Rydberg blockade on a king's graph with vacancies (21 atoms), at detuning Δ = 1

21 atoms sit on a square grid of spacing 1 (dots are empty):
  1  2  3  4  5
  6  7  8  .  9
 10 11 12 13  .
  . 14 15 16 17
  . 18 19 20 21
A radius of 1.6 blockades 53 pairs. No such pair may be doubly excited. In units of half the Rabi frequency, H = −Σ σˣᵢ − Δk on the allowed configurations, where k counts excited atoms and Δ = 1. Bound the lowest energy E₀.

Bounds, including those on Hψ/ψ, ⟨k⟩ and the cliques' levels, are rounded outwards (lower ones down, upper ones up). Widths come from the printed bounds.

Keeping the blockade only inside the cliques {1,2}, {3}, {4,5,9}, {6,7,10,11}, {8,12,13}, {14,15,18,19}, {16,17,20,21} enlarges the space, which can only lower the energy. Each clique is then a superatom whose drive grows as √size, with lowest level −(1 + √(1 + 4×4))/2 > −2.562, −(1 + √(1 + 4×3))/2 > −2.303, −(1 + √(1 + 4×2))/2 = −2 and −(1 + √(1 + 4×1))/2 > −1.619, so E₀ ≥ −3×2.562 − 2×2.303 − 2 − 1.619 = −15.911.

Off-diagonal elements are ≤ 0, so E₀ ≥ min Hψ/ψ for any ψ > 0 (Barta). The N(k) configurations with k excitations leave at most F(k) atoms free to be excited. Take ψ = 0.77ᵏ. Then Hψ/ψ (last column) is lowest for an excited set that leaves the most free:
k | N | such a set | its free atoms | F | −k/0.77 − k − 0.77F ≥
0 | 1 | {} | {1…21} | 21 | −16.17
1 | 21 | {5} | {1,2,3,6,7,8,10…21} | 18 | −16.16
2 | 157 | {1,3} | {5,9…21} | 14 | −15.38
3 | 529 | {1,3,5} | {10…21} | 12 | −16.14
4 | 838 | {1,3,5,10} | {12,13,15…21} | 9 | −16.13
5 | 593 | {1,3,5,10,18} | {12,13,16,17,20,21} | 6 | −16.12
6 | 173 | {1,3,5,10,12,18} | {17,20,21} | 3 | −16.11
7 | 16 | {1,3,5,10,12,17,18} | {} | 0 | −16.1
So this ψ gives E₀ ≥ −16.17. From above, ψ = 0.8ᵏ weights the rows by N×0.64ᵏ ≈ 1, 13.4, 64.3, 139, 141, 63.7, 11.9, 0.704. The unrounded weights give ⟨k⟩ ≥ 3.4886, so E₀ ≤ −(1 + 2/0.8)⟨k⟩ ≤ −12.21.

Now let ψ be any function of k. Barta gives E₀ ≥ −16.08 if every ratio r(k) = ψ(k+1)/ψ(k) has F(k)r(k) ≤ 16.08 − k − k/r(k−1). Rounding each down:
  r(0) = 16.08/21 → 0.7657
  r(1) = (16.08 − 1 − 1/0.7657)/18 → 0.7652
  r(2) = (16.08 − 2 − 2/0.7652)/14 → 0.819
  r(3) = (16.08 − 3 − 3/0.819)/12 → 0.7847
  r(4) = (16.08 − 4 − 4/0.7847)/9 → 0.7758
  r(5) = (16.08 − 5 − 5/0.7758)/6 → 0.7725
  r(6) = (16.08 − 6 − 6/0.7725)/3 → 0.771
and finally 16.08 − 7 − 7/0.771 ≈ 0.00088 ≥ 0. This is a tridiagonal eigenproblem with squared off-diagonals (k+1)F(k) = 21, 36, 42, 48, 45, 36, 21. Rayleigh's upper bound replaces F(k) by its mean (k+1)N(k+1)/N(k), giving 21, 2²×157/21 ≈ 29.9, 3²×529/157 ≈ 30.3, 4²×838/529 ≈ 25.3, 5²×593/838 ≈ 17.7, 6²×173/593 ≈ 10.5, 7²×16/173 ≈ 4.53.

Barta's and Rayleigh's bounds, each optimized separately, with parameters counted after symmetry and widths relative to the 6.1531 that driving provably gains below −7:
  ψ(k), from the two tridiagonal eigenvalues (7 parameters): [−16.0798, −12.2958], 61%
  a factor per excited atom (21 parameters, 0.1 s): [−14.8422, −13.0951], 28%
  × a function of k (27 parameters, 0.1 s): [−14.2419, −13.1049], 18%
  × a factor per free atom (44 parameters, 0.4 s): [−13.4684, −13.1465], 5.2%
  × pair factors at distance 2 in the blockade graph (103 parameters, 7 s): [−13.3308, −13.1491], 3.0%
  eigenvector (all 2328 configurations): [−13.1532, −13.1531]

Elsewhere ψ(k) gives [−4.49, −4.09] at Δ = −4, [−12.04, −9.37] at Δ = 0, [−20.99, −16.70] at Δ = 2 and [−141.05, −140.22] at Δ = 20. For large Δ the ends approach −7Δ − 21/Δ and −7Δ − 4.53/Δ.